Diffusion coefficient of a two-lane exclusion process

Each site of an infinite chain is a rung, with no particle (0), one in the upper (U) or lower (L) lane, or both (2). Strings of adjacent sites change at these rates:
U0 ⇌ 0U: 2 both ways
UL ⇌ 02: 1 both ways
20 ⇌ LU: 1 both ways
2L ⇌ L2: 1/2 both ways
L0 ⇌ 0L: 1 both ways
LU ⇌ 02: 1/2 both ways
20 ⇌ UL: 1/2 both ways
2U ⇌ U2: 1/4 both ways
U ⇌ L: 2 forward, 4 back
In equilibrium the sites are independent, and 0, U, L, 2 have probabilities 1/3, 1/3, 1/6, 1/6. Particles are conserved, so there is no gap: if nothing else is conserved, hydrodynamics predicts that a wave of small wave number k relaxes at the rate Dk². Bound the Green–Kubo coefficient D.

Bounds are rounded outwards (lower ones down, upper ones up). Percentages come from the printed bounds, and the one after “at least” is rounded down.

The density is 5/6, and the particle number's variance per site is χ = 17/36. By the Varadhan–Spohn formula, Dχ is the infimum of ΣPc(d + δG)². The sum is over the forward moves, of probability P, rate c and particle displacement d, and δG is the change in any weighted count G of local patterns. G = 0 gives Dχ ≤ (1/9)(2) + (1/18) + (1/18) + (1/36)(1/2) + (1/18) + (1/18)(1/2) + (1/18)(1/2) + (1/18)(1/4) = 17/36, so D ≤ 1.

Upper bounds. Let N count a pattern, with * for any site. Scaling one count optimally removes b²/A, where b = ΣPc·d·δG and A = ΣPc·δG². For G = N(2U) − N(U2), the flux Pc splits by (d, δG), apart from (0, 0), as (0, −1): 5/54, (0, 1): 5/54, (1, −2): 25/2592, (1, −1): 35/432, (1, 0): 817/2592, (1, 1): 7/108, (1, 2): 1/648. The distinct gains from a pattern of up to 2 sites that contains no 0, alone or less its mirror image:
G | b | A | D ≤
N(UL) | 1/144 | 197/432 | 0.9998
N(U2) | 7/432 | 85/432 | 0.9972
N(L2) | −1/432 | 103/648 | 1.0000
N(LU) − N(UL) | −1/72 | 763/1296 | 0.9994
N(2U) − N(U2) | −7/216 | 487/1296 | 0.9941
N(2L) − N(L2) | 1/216 | 383/1296 | 0.9999
Together, N(2U) − N(U2), N(LU) − N(UL) and N(2L) − N(L2) have A = [[487,−201,−283], [−201,763,217], [−283,217,383]]/1296 and b = (−7/216, −1/72, 1/216). The weights −A⁻¹b = (0.141, 0.0424, 0.0648) remove b·A⁻¹b, and give D ≤ 0.9897.

Lower bounds. Take other reversible rates a, of either sign, on the same moves, such that forward minus backward rates in a window equal h(window less its last site) − h(window less its first). Then ΣPa·δG = 0 for every G, and Cauchy–Schwarz gives Dχ ≥ (ΣPad)²/Σ(Pa²/c).
With each rule padded to 2 sites (an odd extra site goes on the right), take a = 13 for U0→0U, 9 for UL→02, 9 for 20→LU, 5 for 2L→L2, 9 for L0→0L, 5 for LU→02, 5 for 20→UL, 1 for 2U→U2, and otherwise 0. Then h = 13[U] + 9[L] + 14[2], where brackets test a pattern. So Dχ ≥ (133/36)²/(541/18), and D ≥ 0.9616.

Optimizing over all patterns, or all such rates, within a window:
sites | independent choices of a | D ≥ | D ≤ | seconds
2 | 4 | 0.9621 | 0.9897 | <0.01
3 | 10 | 0.9773 | 0.98863 | 0.08
4 | 51 | 0.9868 | 0.98851 | 1
5 | 192 | 0.98781 | – | 3

So 0.98781 ≤ D ≤ 0.98851, a width of 0.071% of the upper bound. The uncorrelated estimate G = 0 is too high by at least 1.1%. With the same rates at other densities (a on 4 sites, G on 3):
density | bound from G = 0 | D ≥ | D ≤
29/190 | 1.542 | 1.539 | 1.540
11/28 | 1.346 | 1.338 | 1.340
27/20 | 0.6492 | 0.6404 | 0.6413
189/110 | 0.4518 | 0.4490 | 0.4493